H₄³⁺ as a tall trigonal pyramid: a two-sided bound from Temple's inequality, with the next level bounded by Sturmians

An electron moves around these fixed nuclei, with positions (x, y, z) in bohr:
  1: charge 1 at (0, 0, 0.75)
  2: charge 1 at (0.46, 0, −0.25)
  3: charge 1 at (−0.23, 0.4, −0.25)
  4: charge 1 at (−0.23, −0.4, −0.25)
E is the ground-state energy. In atomic units, without the constant repulsion between the nuclei, H = −∇²/2 + V, where V is the sum over the nuclei of −(charge)/(distance from the nucleus). Write Δ for ∇².
A variational calculation with many Gaussians gives E ≈ −3.8174 (computed). It guides the search, but the proof does not rely on it. The task is to bound E from both sides, without a basis set. Proved bounds are rounded outwards at each step, and the window comes from the printed bounds.

Let E₁ be the next level among states that are even in y, as the lowest one is. On these states (H − E)(H − E₁) ≥ 0, as no level lies between. For a trial state with mean ⟨H⟩ < E₁ and variance σ² = ⟨H²⟩ − ⟨H⟩², that gives
  ⟨H⟩ − σ²/(E₁ − ⟨H⟩) ≤ E ≤ ⟨H⟩ (Temple's inequality).
E₁ may be replaced by a proved lower bound that is still above ⟨H⟩, but not by a variational estimate, which is too high. So first bound E₁ from below.

Let T = (k² − ∇²)/2. By the Birman–Schwinger principle, H has as many levels below −k²/2 as −kT⁻¹V has eigenvalues above k. For one nucleus of charge Z, that operator's eigenvalues are Z/n, and its eigenfunctions are the Sturmians of shell n, which are hydrogen-like orbitals that all have the exponent k. Keep the shells n ≤ N on each nucleus, and raise its other eigenvalues to Z/(N + 1). In the inner product ⟨f|T|g⟩, that gives
  −kT⁻¹V ≤ C + F,
where the number C is the sum of Z/(N + 1) over the nuclei, and F is the sum of Z(1/n − 1/(N + 1)) times the projection on each shell that is kept. F has finite rank, so its eigenvalues are those of a small matrix of the Sturmians' overlaps. These are polynomials times exponentials, such as (1 + kR) exp(−kR) for two 1s Sturmians a distance R apart. If C plus F's second largest eigenvalue on these states is at most k, then E₁ ≥ −k²/2. Each step tries one more shell on each group of nuclei, up to N = 3, and keeps the best if it gains enough. Here are the smallest such k, rounded up, as shells are added, where N is listed for the groups of nuclei {1} and {2, 3, 4}:
  N | size of the matrix | C | k | F's two largest eigenvalues | −k²/2, rounded down
  1, 1 | 3 | 2.000 | 2.41 | 1.022, 0.405 | −2.91
  2, 1 | 6 | 1.833 | 2.38 | 1.150, 0.546 | −2.84
  1, 2 | 10 | 1.500 | 2.12 | 1.587, 0.611 | −2.25 (kept)
  2, 2 | 13 | 1.333 | 2.06 | 1.746, 0.718 | −2.13 (kept)
  1, 3 | 25 | 1.250 | 2.09 | 1.842, 0.835 | −2.19
One more step, not shown, raises the bound by less than 5% of its distance from the computed E, so it is not kept. At k = 2.06, the condition was verified in interval arithmetic, which proves E₁ ≥ −2.13.

Terms that are alike share a coefficient, and are written as sums:
  Σ is over all the nuclei
  Σ_A is over nucleus 1
  Σ_B is over nuclei 2, 3 and 4
  Σ_K is over the pairs (2, 3), (2, 4) and (3, 4), 0.80 apart
  Σ_L is over the pairs (1, 2), (1, 3) and (1, 4), 1.1 apart
  Σ_T is over the triple (2, 3, 4)
  Σ_U is over the triples (1, 2, 3), (1, 2, 4) and (1, 3, 4)
Inside a sum, a, b and d are the electron's distances from the first, second and third nucleus. So |∇a| = 1 and Δa = 2/a, and c = ∇a·∇b is the cosine of the angle between the directions to the two nuclei. Also r² = x² + y² + z².

Now take ψ = P, with P a combination of Slater-like functions, so that Hψ = VP − ΔP/2. The variance is the mean square of Hψ/ψ − ⟨H⟩, the deviation of the local energy. The tables of regions show where that is large, but do not steer the search. Each round scans a fixed list of functions, with exponents and constants sized from the variational calculation, skipping any that are nearly combinations of those in use. Of the candidates that do not raise ⟨H⟩ too far, it keeps the one that gives the least σ². The others shown are sampled afterwards, favouring a low σ² or ⟨H⟩ but leaving out near-ties with the one kept. These rounds are only computed, and the last state is then treated rigorously.

Using the computed E, draw an exponent at random near 0.9√(−2E), and round it. Start with equal orbitals on all the nuclei, P = Σ(exp(−2.4a)).
Then ⟨H⟩ ≈ −3.72 and σ² ≈ 2.5. Temple's correction is about 2.5/1.6 ≈ 1.6.

Round 1. The variance comes from these regions:
  region | probability | share of σ² | mean deviation there
  within 0.3 of nucleus 1 | 3% | 31% | 3.0
  within 0.3 of nucleus 2, 3 or 4 | 14% | 53% | 1.3
  in between | 74% | 16% | −0.4
  over 1 from every nucleus | 9% | under 0.5% | 0.04
Some of the candidates have these Laplacians:
  f = Σ_L(exp(−2.4a)/(1 + b)), Δf = Σ_L((−4.8/(a(1 + b)) + 5.76/(1 + b) − 2/(b(1 + b)²) + 4.8c/(1 + b)² + 2/(1 + b)³) exp(−2.4a)).
  f = exp(−4√(2 + r²)), Δf = (16r²/(2 + r²) + 4r²/((2 + r²)√(2 + r²)) − 12/√(2 + r²)) exp(−4√(2 + r²)).
  f = z exp(−4√(2 + r²)), Δf = (16r²z/(2 + r²) + 4r²z/((2 + r²)√(2 + r²)) − 20z/√(2 + r²)) exp(−4√(2 + r²)).
  f = exp(−2.4√(2 + r²)), Δf = (5.76r²/(2 + r²) + 2.4r²/((2 + r²)√(2 + r²)) − 7.2/√(2 + r²)) exp(−2.4√(2 + r²)).
  f = Σ_L(ab exp(−1.2a − 1.2b)), Δf = Σ_L((2a/b + 2b/a − 2.4a(2 + c) − 2.4b(2 + c) + 2c + 2.88ab(1 + c)) exp(−1.2a − 1.2b)).
  f = exp(−2.4√(0.5 + r²)), Δf = (5.76r²/(0.5 + r²) + 2.4r²/((0.5 + r²)√(0.5 + r²)) − 7.2/√(0.5 + r²)) exp(−2.4√(0.5 + r²)).
With the coefficients that minimize σ² for each of the 90 candidates, the results include:
  function | its coefficient | ⟨H⟩ | σ²
  Σ_L(exp(−2.4a)/(1 + b)) | −0.22 | −3.735 | 2.35
  exp(−4√(2 + r²)) | 420 | −3.803 | 0.105
  z exp(−4√(2 + r²)) | no gain (meaning under about 1%)
  Σ_T(exp(−0.8a − 0.8b − 0.8d)) | 12 | −3.775 | 0.181
  exp(−2.4√(2 + r²)) | 30 | −3.713 | 0.375
  Σ_L(ab exp(−1.2a − 1.2b)) | 0.98 | −3.550 | 0.832
  exp(−2.4√(0.5 + r²)) | 8.0 | −3.798 | 0.101
Keep exp(−2.4√(0.5 + r²)). Rounded, P = Σ(exp(−2.4a)) + 8 exp(−2.4√(0.5 + r²)).
Then ⟨H⟩ ≈ −3.798 and σ² ≈ 0.10. Temple's correction is about 0.10/1.7 ≈ 0.059.

Round 2. The variance comes from these regions:
  region | probability | share of σ² | mean deviation there
  within 0.3 of nucleus 1 | 2% | 23% | 0.4
  within 0.3 of nucleus 2, 3 or 4 | 12% | 32% | −0.4
  in between | 76% | 37% | 0.02
  over 1 from every nucleus | 10% | 8% | 0.27
Some of the candidates have these Laplacians:
  f = Σ_K(exp(−1.2a − 1.2b)), Δf = Σ_K((−2.4/a − 2.4/b + 2.88(1 + c)) exp(−1.2a − 1.2b)).
  f = Σ_K(ab exp(−1.2a − 1.2b)), Δf = Σ_K((2a/b + 2b/a − 2.4a(2 + c) − 2.4b(2 + c) + 2c + 2.88ab(1 + c)) exp(−1.2a − 1.2b)).
  f = Σ_K(exp(−2.4a − 1.2b) + exp(−1.2a − 2.4b)), Δf = Σ_K((−4.8/a − 2.4/b + 1.44(5 + 4c)) exp(−2.4a − 1.2b) + (−2.4/a − 4.8/b + 1.44(5 + 4c)) exp(−1.2a − 2.4b)).
  f = Σ_L(exp(−1.92a − 0.48b)), Δf = Σ_L((−3.84/a − 0.96/b + 0.2304(17 + 8c)) exp(−1.92a − 0.48b)).
With the coefficients that minimize σ² for each of the 89 candidates, the results include:
  function | its coefficient | ⟨H⟩ | σ²
  Σ_K(exp(−1.2a − 1.2b)) | 1.4 | −3.8117 | 0.0275
  Σ_K(ab exp(−1.2a − 1.2b)) | −0.27 | −3.8054 | 0.0789
  Σ_K(exp(−2.4a − 1.2b) + exp(−1.2a − 2.4b)) | 0.51 | −3.8125 | 0.0376
  Σ_L(exp(−1.92a − 0.48b)) | −0.21 | −3.8062 | 0.0740
Keep Σ_K(exp(−1.2a − 1.2b)). Rounded, P = Σ(exp(−2.4a)) + 8 exp(−2.4√(0.5 + r²)) + 1.4 Σ_K(exp(−1.2a − 1.2b)).
Then ⟨H⟩ ≈ −3.812 and σ² ≈ 0.028. Temple's correction is about 0.028/1.7 ≈ 0.016.

Round 3. The variance comes from these regions:
  region | probability | share of σ² | mean deviation there
  within 0.3 of nucleus 1 | 2% | 22% | −0.4
  within 0.3 of nucleus 2, 3 or 4 | 13% | 14% | −0.15
  in between | 76% | 41% | within ±0.005
  over 1 from every nucleus | 9% | 23% | 0.25
Some of the candidates have these Laplacians:
  f = Σ_L(exp(−2a − 2b)), Δf = Σ_L((−4/a − 4/b + 8 + 8c) exp(−2a − 2b)).
  f = Σ_L(exp(−3a − 3b)), Δf = Σ_L((−6/a − 6/b + 18 + 18c) exp(−3a − 3b)).
  f = Σ_K((a + b)² exp(−1.2a − 1.2b)), Δf = Σ_K((4(a + b)/a − 2.4(a + b)²/a + 4(a + b)/b − 2.4(a + b)²/b + 4(1 + c) − 9.6(1 + c)(a + b) + 2.88(1 + c)(a + b)²) exp(−1.2a − 1.2b)).
With the coefficients that minimize σ² for each of the 88 candidates, the results include:
  function | its coefficient | ⟨H⟩ | σ²
  Σ_U(exp(−0.8a − 0.8b − 0.8d)) | 3.9 | −3.8156 | 0.00866
  Σ_L(exp(−2a − 2b)) | 1.1 | −3.8141 | 0.0179
  Σ_L(exp(−3a − 3b)) | 1.1 | −3.8126 | 0.0238
  Σ_K((a + b)² exp(−1.2a − 1.2b)) | −0.060 | −3.8162 | 0.0180
  Σ_K(exp(−2.4b)/(1 + a) + exp(−2.4a)/(1 + b)) | 0.11 | −3.8124 | 0.0267
  exp(−4√(2 + r²)) | 290 | −3.8156 | 0.0155
Keep Σ_U(exp(−0.8a − 0.8b − 0.8d)). Rounded, P = Σ(exp(−2.4a)) + exp(−2.4√(0.5 + r²)) + 2.7 Σ_K(exp(−1.2a − 1.2b)) + 4 Σ_U(exp(−0.8a − 0.8b − 0.8d)).
Then ⟨H⟩ ≈ −3.8155 and σ² ≈ 0.0088. Temple's correction is about 0.0088/1.7 ≈ 0.0052.

Round 4. The variance comes from these regions:
  region | probability | share of σ² | mean deviation there
  within 0.3 of nucleus 1 | 2% | 3% | −0.08
  within 0.3 of nucleus 2, 3 or 4 | 13% | 20% | −0.04
  in between | 76% | 35% | −0.01
  over 1 from every nucleus | 9% | 42% | 0.19
Some of the candidates have these Laplacians:
  f = Σ_A(a² exp(−2.4a)), Δf = Σ_A((6 − 14.4a + 5.76a²) exp(−2.4a)).
  f = Σ_B(exp(−4a)), Δf = Σ_B((16 − 8/a) exp(−4a)).
  f = r² exp(−2.4√(2 + r²)), Δf = (6 + 5.76r⁴/(2 + r²) + 2.4r⁴/((2 + r²)√(2 + r²)) − 16.8r²/√(2 + r²)) exp(−2.4√(2 + r²)).
  f = Σ_B(a exp(−2.4a)), Δf = Σ_B((2/a − 9.6 + 5.76a) exp(−2.4a)).
  f = Σ_L((b − a) exp(−2.4b)), Δf = Σ_L((−2/a + 2/b − 9.6 + 4.8a/b − 5.76a + 5.76b + 4.8c) exp(−2.4b)).
With the coefficients that minimize σ² for each of the 87 candidates, the results include:
  function | its coefficient | ⟨H⟩ | σ²
  Σ_A(a² exp(−2.4a)) | −0.47 | −3.81646 | 0.00631
  Σ_B(exp(−4a)) | −0.064 | −3.81564 | 0.00825
  r² exp(−2.4√(2 + r²)) | −2.2 | −3.81712 | 0.00441
  Σ_B(a exp(−2.4a)) | no gain
  Σ_L((b − a) exp(−2.4b)) | no gain
  exp(−4√(2 + r²)) | 340 | −3.81727 | 0.00191
Keep exp(−4√(2 + r²)). Rounded, P = Σ(exp(−2.4a)) − 4 exp(−2.4√(0.5 + r²)) + 2.4 Σ_K(exp(−1.2a − 1.2b)) + 3 Σ_U(exp(−0.8a − 0.8b − 0.8d)) + 340 exp(−4√(2 + r²)).
Then ⟨H⟩ ≈ −3.8173 and σ² ≈ 0.0019. Temple's correction is about 0.0019/1.7 ≈ 0.0011.
One more round finds a smaller σ², but it is below the search's preset floor on σ², so that state is not kept, and the search stops.

For the last state kept, integration with interval arithmetic on boxes, with separate bounds at the nuclei and far away, gives −3.81738 ≤ ⟨H⟩ ≤ −3.81718 and σ² ≤ 0.00193. Temple's correction is at most 0.00193/1.68 ≤ 0.00115, which proves −3.81853 ≤ E ≤ −3.81718, a window of 0.0014.